The spin of six strongly repelling electrons on a seven-site cluster with 12 bonds

The seven sites have one orbital each, and the 12 bonds are 1–2–…–7, 1–6, 1–7, 2–5, 2–7, 3–7 and 4–6. The Hamiltonian is H = −t Σ hᵢⱼ + U Σ nᵢ↑nᵢ↓, where hᵢⱼ = Σσ (c†ᵢσ cⱼσ + h.c.) hops along a bond. Here t = 1, so energies are in units of t.

This finite Hubbard model holds six electrons, and E(S) is its lowest energy with total spin S. Which spin does the ground state have at large U, and from which U on can that be proved?

Each U that suffices for the proof is rounded up, as are bounds marked ≤. Ratios come from the printed numbers.

The one-electron levels are −3.488026, −1.163967, −0.630135, 0, 1.051319, 2 and 2.230809. The fully polarized state fills the lowest six, for an energy of −2.2308 at any U. There is one hole, and the product of the matrix elements −t is negative around the loop through sites 1, 2 and 7, so Nagaoka's sign condition fails. Let T be the hopping, P project on states with no doubly occupied site, and Q = 1 − P. At U = ∞ only PTP is left.

S | multiplets in P | in Q | lowest of T | lowest of PTP
0 | 35 | 455 | −10.5643 | −3.0747
1 | 63 | 525 | −9.9341 | −3.0177
2 | 35 | 105 | −7.7188 | −2.8082
3 | 7 | 0 | −2.2308 | −2.2308

The singlet wins at U = ∞, and since that state feels no repulsion, its energy E* ≈ −3.0747 is an upper bound at every U. For another spin, let γ be the height of PTP above E*, and κ the depth of T below E*, so that Q(H − E*)Q ≥ U − κ. With B = QTP, the Schur complement shows that this spin lies above E* once U > κ + ‖B(PTP − E*)⁻¹B†‖, and more crudely once U > κ + ‖B‖²/γ. For S = 1 the crude value is about 6.8594 + 22.02/0.0570. Keeping all of QHQ gives the exact U at which the spin passes E*. Each value is rounded up and verified (0.2 s in all), and covers every larger U. S = 3 has no states in Q, and stays above E*.

S | κ | γ | ‖B‖² | U that suffices: crude | with the resolvent | with all of QHQ
1 | 6.8594 | 0.0570 | 22.02 | 394 | 352 | 344
2 | 4.6441 | 0.2665 | 14.97 | 60.9 | 58.1 | 52.6

So the ground state is a singlet for every U ≥ 344. The crude test asks for 1.15 times that, and the resolvent for 1.02 times. The singlet's own energy is lower at finite U, and an upper bound found at one U holds for all smaller U. Using it in place of E* extends the proof a step at a time.

from U | E(0) ≤ | first other spin to reach it | proved down to U
344 | −3.1389 | 1 | 162
162 | −3.2110 | 1 | 102
102 | −3.2913 | 1 | 71.9
71.9 | −3.3818 | 1 | 54
54 | −3.4832 | 1 | 42.2
42.2 | −3.5964 | 1 | 33.9
33.9 | −3.7222 | 1 | 27.8
27.8 | −3.8610 | 1 | 23.2

Together these prove S = 0 for all U ≥ 23.2, where we stop. Uncertified values of E(S) − E*, for the spins that depend on U, are:

U | S = 0 | S = 1 | S = 2
10 | −2.018 | −1.793 | −1.062
20 | −1.080 | −0.914 | −0.423
50 | −0.441 | −0.336 | −0.014
100 | −0.221 | −0.139 | 0.126
200 | −0.110 | −0.041 | 0.196
500 | −0.044 | 0.018 | 0.238
1000 | −0.022 | 0.037 | 0.252

Other electron numbers N < 7 go the same way.

N | E* | other S | κ | γ | ‖B‖² | U with the resolvent | with all of QHQ
2 | −5.8866 (S = 0) | 1 | −1.2346 | 1.2346 | 0.00 | 0 | 0
3 | −6.1136 (S = 1/2) | 3/2 | −0.8315 | 0.8315 | 0.00 | 0 | 0
4 | −5.8399 (S = 1) | 0 | 3.4641 | 0.2260 | 22.25 | 79 | 72.1
4 | the same | 2 | −0.5578 | 0.5578 | 0.00 | 0 | 0
5 | −4.8865 (S = 1/2) | 3/2 | 3.8837 | 0.0087 | 16.34 | 1611 | 1605
5 | the same | 5/2 | −0.6557 | 0.6557 | 0.00 | 0 | 0